Comparing ten minima of two electrons on four charges 3/4

Two electrons move in the continuum around fixed charges 3/4, 3/4, 3/4 and 3/4. In atomic units Ĥ has their kinetic energy and all Coulomb energies, including C/R among the centres. E(R) is the lowest level of the symmetry named:
(a) X(1), X(2), X(3) and X(4) go round a square of side R: ³A₂u of D4h
(b) X(1), X(2), X(3) and X(4) form a regular tetrahedron of edge R: ¹T₂ of Td
(c) X(1), X(2), X(3) and X(4) form a regular tetrahedron of edge R: ³A₁ of Td
(d) X(1), X(2), X(3) and X(4) form a regular tetrahedron of edge R: ³T₂ of Td
(e) X(1), X(2), X(3) and X(4) go round a rhombus of side R, whose angle at X(1) is 60°: ¹B₃u of D2h, in the xy plane, with X(1) at (0.87, 0, 0)R and X(2) at (0, 0.50, 0)R
(f) X(1), X(2), X(3) and X(4) go round a rhombus of side R, whose angle at X(1) is 60°: ¹B₁u of D2h, in the xy plane, with X(1) at (0.87, 0, 0)R and X(2) at (0, 0.50, 0)R
(g) X(1), X(2), X(3) and X(4) go round a rhombus of side R, whose angle at X(1) is 60°: ³Ag of D2h
(h) X(1), X(2), X(3) and X(4) go round a rhombus of side R, whose angle at X(1) is 60°: ³B₃u of D2h, in the xy plane, with X(1) at (0.87, 0, 0)R and X(2) at (0, 0.50, 0)R
(i) X(1), X(2), X(3) and X(4) go round a rhombus of side R, whose angle at X(1) is 60°: ³B₂u of D2h, in the xy plane, with X(1) at (0.87, 0, 0)R and X(2) at (0, 0.50, 0)R
(j) X(1), X(2), X(3) and X(4) go round a rhombus of side R, whose angle at X(1) is 60°: ³B₁u of D2h, in the xy plane, with X(1) at (0.87, 0, 0)R and X(2) at (0, 0.50, 0)R
How do their minima over R compare?

Bounds are rounded outwards (lower ones down, upper ones up). Differences between minima and their percentages come from the printed bounds.

At sizes chosen from an uncertified scan of each curve, correlated Gaussians give upper bounds. Lower bounds come from Bazley's projection of the repulsion, or from Temple's inequality weighted by the inverse kinetic energy, with Bazley's bound on the next level of the same symmetry. Near each minimum:

curve | C | enclosures of E at sizes R
(a) | 4·(9/16)/1 + 2·(9/16)/1.414 ≈ 3.05 | [−0.4581314, −0.4581169] at 3.32, [−0.4581576, −0.4581436] at 3.35, [−0.4581339, −0.4581209] at 3.395
(b) | 6·(9/16)/1 = 3.375 | [−0.5881763, −0.5881617] at 5.66, [−0.5881969, −0.5881843] at 5.75, [−0.5881733, −0.5881615] at 5.85
(c) | 6·(9/16)/1 = 3.375 | [−0.4105637, −0.4104643] at 3.78, [−0.410950, −0.410777] at 3.95, [−0.410688, −0.410476] at 4.13
(d) | 6·(9/16)/1 = 3.375 | [−0.64859129, −0.64858269] at 3.82, [−0.64860697, −0.64859813] at 3.85, [−0.64859170, −0.64858281] at 3.885
(e) | 5·(9/16)/1 + (9/16)/1.732 ≈ 3.137 | [−0.60983581, −0.60983091] at 3.94, [−0.60984617, −0.60984058] at 3.97, [−0.60983622, −0.60983102] at 4.005
(f) | 5·(9/16)/1 + (9/16)/1.732 ≈ 3.137 | [−0.431769, −0.431538] at 3.6, [−0.432256, −0.432005] at 3.8, [−0.432292, −0.431538] at 4, [−0.431683, −0.431316] at 4.05
(g) | 5·(9/16)/1 + (9/16)/1.732 ≈ 3.137 | [−0.58781273, −0.58780760] at 5.53, [−0.58782402, −0.58781776] at 5.6, [−0.58781215, −0.58780708] at 5.635
(h) | 5·(9/16)/1 + (9/16)/1.732 ≈ 3.137 | [−0.70913331, −0.70913153] at 3.062, [−0.70913719, −0.70913521] at 3.07, [−0.70913313, −0.70913129] at 3.084
(i) | 5·(9/16)/1 + (9/16)/1.732 ≈ 3.137 | [−0.65285335, −0.65285004] at 3.887, [−0.65286022, −0.65285676] at 3.9, [−0.65285504, −0.65285136] at 3.94
(j) | 5·(9/16)/1 + (9/16)/1.732 ≈ 3.137 | [−0.465831, −0.465707] at 3.37, [−0.465992, −0.465884] at 3.46, [−0.4658056, −0.4657069] at 3.57

Scaling lengths by R turns R²Ĥ into a kinetic energy plus R times a fixed potential, so R²E is concave and lies above its chords. The chords through those sizes bound the minimum, and chords through further ones, which are not listed, show that E is higher in the rest of the range given. Where that range is open at one end or both, bounds without the electrons' repulsion cover what remains. A minimum over less than all R may be only local.

curve | sizes solved | range | R at the minimum | minimum | above (h)
(a) | 10 | R ≤ 10 | 3.32 to 3.395 | [−0.458168, −0.4581436] | [0.25096721, 0.2509956] (±0.0057%)
(b) | 18 | R ≤ 21 | 5.66 to 5.85 | [−0.588230, −0.5881843] | [0.12090521, 0.1209549] (±0.021%)
(c) | 13 | R ≤ 8.6 | 3.78 to 4.13 | [−0.41105, −0.410777] | [0.29808521, 0.2983622] (±0.046%)
(d) | 13 | R ≤ 20 | 3.82 to 3.885 | [−0.6486137, −0.64859813] | [0.06052151, 0.06054107] (±0.016%)
(e) | 15 | R ≤ 15 | 3.94 to 4.005 | [−0.6098535, −0.60984058] | [0.09928171, 0.09929862] (±0.0085%)
(f) | 10 | R ≤ 6.5 | 3.6 to 4.05 | [−0.43256, −0.432005] | [0.27657521, 0.2771342] (±0.10%)
(g) | 14 | R ≤ 12 | 5.53 to 5.635 | [−0.5878421, −0.58781776] | [0.12129311, 0.12132144] (±0.012%)
(h) | 14 | all R | 3.062 to 3.084 | [−0.7091392, −0.70913521] | —
(i) | 17 | all R | 3.887 to 3.94 | [−0.6528748, −0.65285676] | [0.05626041, 0.05628244] (±0.020%)
(j) | 11 | R ≤ 9 | 3.37 to 3.57 | [−0.46604, −0.465884] | [0.24309521, 0.2432552] (±0.033%)

The minima are ordered (h) < (i) < (d) < (e) < (b) < (g) < (j) < (a) < (f) < (c). At R = 3.07, (h) is at least 0.05626041 below each of the others anywhere in its range. Nothing is proved about other shapes.